Is the CCSD density matrix that of any state? HNS with N–S at 1.9 Å, (12e, 9o)

The model geometry is Cs, with these bond lengths in Å: N–S 1.57; N–H 1.03. Angle: H–N–S 109°. From there N–S is set to 1.9 Å, the pieces moving rigidly. H is the Coulomb Hamiltonian of 12 electrons in the 9 natural orbitals of a ¹A′ CASSCF/cc-pVDZ solution, with 6 inner orbitals (5 a′, 1 a″) kept full. This finite model is defined by its integrals in double precision, and its lower bounds say nothing about the continuum.

Orbitals (Cs labels; main atomic weights):
1 (a′): on S; S 3p 88%
2 (a′): on S; S 3s 85%
3 (a′): on N; N 2s 69%, N 2p 12%
4 (a′): σ(N–H); N 2p 60%, H 1s 35%
5 (a′): σ(N–S); N 2p 54%, S 3p 44%
6 (a″): π(N–S); S 3p 53%, N 2p 46%
7 (a″): π*(N–S); N 2p 53%, S 3p 47%
8 (a′): σ*(N–S); S 3p 49%, N 2p 39%
9 (a′): σ*(N–H); H 1s 58%, N 2p 28%

The determinant Φ with occupations |222222000⟩ lies at −452.4034 hartree. E is H's lowest singlet eigenvalue, in millihartree (mEh) from there, and −E will be called the correlation energy. Which positivity conditions do the CCSD moments break, and does that take the CCSD energy below E?

Energy bounds are rounded outwards (lower ones down, upper ones up), and the Hartree–Fock, MP2, CCSD and CCSD(T) energies towards E. The bounds' gaps, and the percentages that follow, come from the printed numbers.

⟨H⟩ is linear in the one- and two-electron density matrices (the moments), so its minimum under conditions that every state obeys is a lower bound, here certified in interval arithmetic. The minimizing moments are called the optimum. With annihilators a, occupations n = a†a and their total N, ⟨B†B⟩ ≥ 0 for any linear combination B of monomials aa (D), a†a† (Q) or a†a (G). For aaa (T1) or a†aa (T2), the three-electron terms cancel in ⟨B†B + BB†⟩ ≥ 0. The moments are spin-invariant, and obey the sum rules ⟨X(N − 12)⟩ = ⟨XS_z⟩ = 0 for X = 1 or a†a.

Full CI (1,316 ¹A′ functions) gives a state Ψ with the leading weights |222222000⟩ 0.835, |222220200⟩ 0.093, |222211110⟩ 0.027, |222202020⟩ 0.015, |222022002⟩ 0.0080, |222200220⟩ 0.0061. Ψ proves E ≤ −162.175 and is numerically exact, so a lower bound's gap to that is its own slack. MP2, CCSD (iterated from the CISD amplitudes) and CCSD(T) are floating-point values for the same H, on the restricted Hartree–Fock solution that Φ relaxes to. Its HOMO–LUMO gap is 0.38 hartree. In mEh from Φ, it lies at −2.961, MP2 at −141.093, CCSD at −156.519 and CCSD(T) at −160.329.

The CCSD moments are symmetrized matrix elements between its left (Λ) and right states. They obey the sum rules and give its energy, but since the two states differ, squares need not be positive. Like the optima, they are uncertified. In this selection, n with no arrow counts both spins, and S is an orbital's spin.
rounded mean of | Ψ | CCSD | DQG+T1+T2 | DQG
n₁ | 1.999 | 1.999 | 1.998 | 1.992
n₂ | 1.997 | 1.998 | 1.997 | 1.994
n₃ | 1.992 | 1.993 | 1.991 | 1.979
n₄ | 1.974 | 1.975 | 1.973 | 1.964
n₅ | 1.925 | 1.935 | 1.921 | 1.912
n₆ | 1.765 | 1.782 | 1.767 | 1.758
n₇ | 0.243 | 0.224 | 0.242 | 0.276
n₈ | 0.080 | 0.069 | 0.083 | 0.092
n₉ | 0.027 | 0.026 | 0.027 | 0.031
a†₇↑a†₇↓a₆↓a₆↑ | −0.293 | −0.288 | −0.291 | −0.296
a†₈↑a†₈↓a₅↓a₅↑ | −0.137 | −0.132 | −0.140 | −0.146
a†₉↑a†₉↓a₄↓a₄↑ | −0.098 | −0.097 | −0.098 | −0.110
S₅·S₈ | −0.016 | −0.013 | −0.016 | −0.023
S₆·S₇ | −0.015 | −0.012 | −0.015 | −0.010

An eigenvalue is the least value of a condition's mean square over B with coefficients of norm 1. For the CCSD moments:
condition | eigenvalue | its operator B
D | −0.00091 | 0.87 a₈↓a₈↑ − 0.45 a₇↓a₇↑ − 0.13 a₆↓a₆↑ + 0.11 a₅↓a₅↑ + …
Q | −0.0011 | 0.71 a†₆↑a†₆↓ − 0.65 a†₅↑a†₅↓ + 0.22 a†₇↑a†₇↓ + …
G | −0.0013 | 0.56 a†₅↑a₈↑ + 0.56 a†₅↓a₈↓ − 0.36 a†₆↑a₇↑ − 0.36 a†₆↓a₇↓ − 0.21 a†₄↑a₉↑ + …
T1 | −0.00091 | 0.78 a₈↓a₈↑a₂↑ − 0.48 a₇↓a₇↑a₂↑ + 0.25 a₇↓a₇↑a₃↑ − 0.15 a₈↓a₈↑a₃↑ − 0.14 a₆↓a₆↑a₂↑ + …
T2 | −0.0030 | 0.44 n₇↓a₆↑ + 0.42 n₇↑a₆↑ − 0.39 a†₆↓a₇↓a₇↑ − 0.36 n₆↓a₆↑ + 0.25 a†₈↑a₇↑a₅↑ + …

CCSD violates D, for example on orbitals 5 [σ(N–S)], 6 [π(N–S)], 7 [π*(N–S)] and 8 [σ*(N–S)]. Take B₁ = a₆↓a₅↑, B₂ = a₆↑a₅↓ and B₃ = a₈↓a₇↑.
rounded mean of | Ψ | CCSD
B₁†B₁ = n₅↑n₆↓ | 0.86313 | 0.86949
B₂†B₂ = n₅↓n₆↑ | 0.86313 | 0.86949
B₃†B₃ = n₇↑n₈↓ | 0.01881 | 0.01150
B₁†B₂ = a†₅↑a†₆↓a₆↑a₅↓ | −0.00882 | −0.00965
B₁†B₃ = a†₅↑a†₆↓a₈↓a₇↑ | −0.04619 | −0.04951
B₂†B₃ = a†₅↓a†₆↑a₈↓a₇↑ | 0.09601 | 0.08833
For B = B₁ − 2B₂ + 19B₃, the last column gives ⟨B†B⟩ = 0.86949 + 4×0.86949 + 361×0.01150 + 4×0.00965 − 38×0.04951 − 76×0.08833 = −0.05691, against 2.08936 in Ψ.

CCSD violates Q, for example on orbitals 6 [π(N–S)] and 7 [π*(N–S)]. Take B₁ = a†₇↑a†₇↓ and B₂ = a†₆↑a†₆↓.
rounded mean of | Ψ | CCSD
B₁†B₁ = (1−n₇↑)(1−n₇↓) = 1 − n₇↑ − n₇↓ + n₇↑n₇↓ | 0.86311 | 0.87320
B₂†B₂ = (1−n₆↑)(1−n₆↓) = 1 − n₆↑ − n₆↓ + n₆↑n₆↓ | 0.10181 | 0.09433
B₁†B₂ = a₇↓a₇↑a†₆↑a†₆↓ = a†₆↑a†₆↓a₇↓a₇↑ | −0.29286 | −0.28753
In the last column the cross term's size exceeds the Cauchy–Schwarz limit √(0.87320×0.09433) = 0.28700. For B = B₁ + 3B₂, ⟨B†B⟩ = 0.87320 + 9×0.09433 − 6×0.28753 = −0.00301, against 0.02224 in Ψ.

CCSD violates G, for example on orbitals 5 [σ(N–S)], 6 [π(N–S)], 7 [π*(N–S)] and 8 [σ*(N–S)]. Take B₁ = a†₈↑a₅↓, B₂ = a†₆↑a₇↓ and B₃ = a†₅↑a₈↓.
rounded mean of | Ψ | CCSD
B₁†B₁ = n₅↓(1−n₈↑) = n₅↓ − n₅↓n₈↑ | 0.9462 | 0.9532
B₂†B₂ = (1−n₆↑)n₇↓ = n₇↓ − n₆↑n₇↓ | 0.1043 | 0.0972
B₃†B₃ = (1−n₅↑)n₈↓ = n₈↓ − n₅↑n₈↓ | 0.0237 | 0.0203
B₁†B₂ = a†₅↓a₈↑a†₆↑a₇↓ = −a†₅↓a†₆↑a₈↑a₇↓ | 0.0462 | 0.0495
B₁†B₃ = a†₅↓a₈↑a†₅↑a₈↓ = −a†₅↑a†₅↓a₈↓a₈↑ | 0.1366 | 0.1316
B₂†B₃ = a†₇↓a₆↑a†₅↑a₈↓ = −a†₅↑a†₇↓a₈↓a₆↑ | 0.0201 | 0.0230
For B = B₁ + B₂ − 7B₃, the last column gives ⟨B†B⟩ = 0.9532 + 0.0972 + 49×0.0203 + 2×0.0495 − 14×0.1316 − 14×0.0230 = −0.0203, against 0.1104 in Ψ.

CCSD violates T1, for example on orbitals 2 [on S], 5 [σ(N–S)], 6 [π(N–S)], 7 [π*(N–S)] and 8 [σ*(N–S)]. Take B₁ = a₆↓a₅↑a₂↑, B₂ = a₆↑a₅↓a₂↑ and B₃ = a₈↓a₇↑a₂↑ (braces are anticommutators).
rounded mean of | Ψ | CCSD
{B₁†, B₁} = n₂↑n₅↑n₆↓ + (1−n₂↑)(1−n₅↑)(1−n₆↓) = 1 − n₂↑ − n₅↑ − n₆↓ + n₂↑n₅↑ + n₂↑n₆↓ + n₅↑n₆↓ | 0.86197 | 0.86855
{B₂†, B₂} = n₂↑n₅↓n₆↑ + (1−n₂↑)(1−n₅↓)(1−n₆↑) | 0.86203 | 0.86851
{B₃†, B₃} = n₂↑n₇↑n₈↓ + (1−n₂↑)(1−n₇↑)(1−n₈↓) | 0.01856 | 0.01136
{B₁†, B₂} = [n₂↑ + (1−n₂↑)]a†₅↑a†₆↓a₆↑a₅↓ = a†₅↑a†₆↓a₆↑a₅↓ | −0.00882 | −0.00965
{B₁†, B₃} = [n₂↑ + (1−n₂↑)]a†₅↑a†₆↓a₈↓a₇↑ = a†₅↑a†₆↓a₈↓a₇↑ | −0.04619 | −0.04951
{B₂†, B₃} = [n₂↑ + (1−n₂↑)]a†₅↓a†₆↑a₈↓a₇↑ = a†₅↓a†₆↑a₈↓a₇↑ | 0.09601 | 0.08833
For B = B₁ − 2B₂ + 18B₃, the last column gives ⟨B†B + BB†⟩ = 0.86855 + 4×0.86851 + 324×0.01136 + 4×0.00965 − 36×0.04951 − 72×0.08833 = −0.08029, against 1.78325 in Ψ.

CCSD violates T2, for example on orbitals 1 [on S], 5 [σ(N–S)], 6 [π(N–S)], 7 [π*(N–S)] and 8 [σ*(N–S)]. Take B₁ = a†₈↓a₅↑a₁↑, B₂ = a†₆↓a₇↑a₁↑ and B₃ = a†₅↓a₈↑a₁↑.
rounded mean of | Ψ | CCSD
{B₁†, B₁} = n₁↑n₅↑(1−n₈↓) + (1−n₁↑)(1−n₅↑)n₈↓ = n₈↓ + n₁↑n₅↑ − n₁↑n₈↓ − n₅↑n₈↓ | 0.94594 | 0.95307
{B₂†, B₂} = n₁↑(1−n₆↓)n₇↑ + (1−n₁↑)n₆↓(1−n₇↑) | 0.10451 | 0.09747
{B₃†, B₃} = n₁↑(1−n₅↓)n₈↑ + (1−n₁↑)n₅↓(1−n₈↑) | 0.02395 | 0.02050
{B₁†, B₂} = −[n₁↑ + (1−n₁↑)]a†₅↑a†₆↓a₈↓a₇↑ = −a†₅↑a†₆↓a₈↓a₇↑ | 0.04619 | 0.04951
{B₁†, B₃} = −[n₁↑ + (1−n₁↑)]a†₅↑a†₅↓a₈↓a₈↑ = −a†₅↑a†₅↓a₈↓a₈↑ | 0.13660 | 0.13156
{B₂†, B₃} = −[n₁↑ + (1−n₁↑)]a†₅↓a†₇↑a₈↑a₆↓ = −a†₅↓a†₇↑a₈↑a₆↓ | 0.02012 | 0.02300
For B = 2B₁ + 3B₂ − 15B₃, the last column gives ⟨B†B + BB†⟩ = 4×0.95307 + 9×0.09747 + 225×0.02050 + 12×0.04951 − 60×0.13156 − 90×0.02300 = −0.06747, against 0.66058 in Ψ.

The lower bounds L are:
conditions | L | gap over −E | seconds
DQ | −841.701 | 419% | 0.4
DQG | −178.676 | 10% | 0.6
DQG+T1 | −173.184 | 6.8% | 1.4
DQG+T1+T2 | −163.423 | 0.77% | 14
Each comes with an identity ⟨H⟩ − L = a sum of squares, which holds for any moments that obey the sum rules. Split by condition, the certificates found give, in mEh:
certificate | moments | D | Q | G | T1 | T2 | rounding | ⟨H⟩ − L
DQ | Ψ | 73.741 | 605.784 | – | – | – | 0.001 | 679.526
DQ | CCSD | 73.508 | 611.673 | – | – | – | 0.001 | 685.182
DQG | Ψ | 0.700 | 4.102 | 11.697 | – | – | 0.002 | 16.501
DQG | CCSD | 0.567 | 4.628 | 16.962 | – | – | 0.000 | 22.157
DQG+T1 | Ψ | 0.000 | 2.684 | 5.140 | 3.183 | – | 0.002 | 11.009
DQG+T1 | CCSD | 0.000 | 2.794 | 10.991 | 2.879 | – | 0.001 | 16.665
DQG+T1+T2 | Ψ | 0.000 | 0.043 | 0.144 | 0.000 | 1.059 | 0.002 | 1.248
DQG+T1+T2 | CCSD | 0.000 | 0.197 | 1.141 | 0.000 | 5.566 | 0.000 | 6.904

CCSD is at least 5.656 mEh above E (about 3.5% of −E), although no state has its moments. CCSD(T) is at least 1.846 mEh above E (about 1.1% of −E). MP2 is at least 21.082 mEh above E (about 13% of −E).